The first electron miniband of a nonpolar ZnO/MgZnO superlattice with five layers in 9.8 nm

At zero in-plane momentum, an electron's envelope u(z) has H = −(d/dz) p (d/dz) + V, with p = (38.1/m) meV nm² for a relative mass m. These model layers repeat without end:

layer | material | d (nm) | V (meV) | m
1 | Mg0.3Zn0.7O | 0.8 | 420 | 0.3
2 | ZnO | 3.5 | 0 | 0.24
3 | Mg0.3Zn0.7O | 1.2 | 420 | 0.3
4 | ZnO | 3.5 | 0 | 0.24
5 | Mg0.1Zn0.9O | 0.8 | 140 | 0.26

Enclose miniband 1 for all Bloch vectors, in meV.

All bounds are rounded outwards (lower ones down, upper ones up). Widths, gaps and percentages come from the printed bounds.

A free (Neumann) cut lets u jump, so it can only lower the levels. A hard (Dirichlet) one forces u = 0, and can only raise them. Neither leaves any dependence on the Bloch vector. Cutting all five interfaces leaves boxes with levels V + p(jπ/d)², from j = 0 if free and j = 1 if hard. Here p ≈ 127, 159, 127, 159, 146.54 and pπ²/d² ≈ 1958, 128, 870, 128, 2260. Rounded outwards, the free levels start 0, 0 and the hard ones 128, 128.

Cutting through the middles of layers 1 and 3 leaves two wells.

between layers | lowest free levels ≥ | lowest hard levels ≤
1 and 3 | 52.7 | 78.4
3 and 1 | 51.3, 192.7 | 63.3, 249.0

Sorted, these put miniband 1 in [51.3, 63.3] and miniband 2 above 52.7, which doesn't separate them.

Each level is certified by a count. A layer's solution with end values u and w gives ⟨H − E⟩ = a(u² + w²) − 2buw, where q = √(|E − V|/p), a = pq cot qd and b = pq/sin qd (hyperbolic if E < V). Adding these forms gives an exact Schur complement, a cyclic matrix in which neighbouring interfaces couple by −b (the last by +b if u is antiperiodic). So the levels below E number Σ ⌊qd/π⌋, over layers with E > V, plus that matrix's negative pivots (Wittrick–Williams).

By Floquet theory the bottom of miniband 1 is the first periodic level. At E = 52, with p and q unrounded in the later columns:

layer | E − V | q | qd | a | b
1 | −368 | 1.7022 | 1.362 | 246.56 | 118.56
2 | 52 | 0.5723 | 2.003 | −41.93 | 100.06
3 | −368 | 1.7022 | 2.043 | 223.58 | 57.03
4 | 52 | 0.5723 | 2.003 | −41.93 | 100.06
5 | −88 | 0.7749 | 0.620 | 206.06 | 171.95

From the interface before layer 1, the diagonal is 452.62, 204.63, 181.65, 181.65, 164.13 and the corner entry −171.95. These rounded entries have pivots 453, 174, 124, 155, 0.96, of the same signs as the exact ones, so the count is 0 + 0 = 0 and the bottom is above 52.

The top of miniband 1 is the first antiperiodic level. At E = 56.7:

layer | E − V | q | qd | a | b
1 | −363.3 | 1.6913 | 1.353 | 245.55 | 118.97
2 | 56.7 | 0.5976 | 2.092 | −54.44 | 109.38
3 | −363.3 | 1.6913 | 2.030 | 222.35 | 57.44
4 | 56.7 | 0.5976 | 2.092 | −54.44 | 109.38
5 | −83.3 | 0.7540 | 0.603 | 204.87 | 172.52

From the interface before layer 1, the diagonal is 450.42, 191.11, 167.91, 167.91, 150.43 and the corner entry 172.52. These rounded entries have pivots 450, 160, 93.0, 132, −0.43, of the same signs as the exact ones, so the count is 0 + 1 = 1 and the top is below 56.7.

Bisecting on the same count gives the levels for each choice of cut:

cut at | bottom ≥ | top ≤ | excess over the last row's width | time
every interface | 0 | 128 | 2707% | –
every barrier | 51.3 | 63.3 | 163% | 67 ms
middle of layer 1 only | 51.97 | 58.21 | 37% | 33 ms on average
middle of layer 2 only | 52.05 | 56.70 | 2.0% | –
middle of layer 3 only | 51.65 | 58.27 | 45% | –
middle of layer 4 only | 48.3 | 64.1 | 246% | –
middle of layer 5 only | 37.2 | 63.6 | 479% | –
no cut | 52.09 | 56.65 | – | 23 ms

The free cut in layer 3 loses about 0.44 at the bottom. Adding γu² just after it and subtracting γu² just before it changes nothing in the uncut crystal, but makes the bound 51.98 at γ = 20, 52.09 at γ = 39 and 51.35 at γ = 79 meV nm. These γ are chosen from the uncut crystal's edge state, as about half, once and twice its p(du/dz)/u ≈ 39.4 there.

With no cut, the bottom is also at most 52.10 and the top at least 56.64, so the width lies in [4.54, 4.56]. Miniband 2 starts in [64.15, 64.16], so the gap above lies in [7.50, 7.52].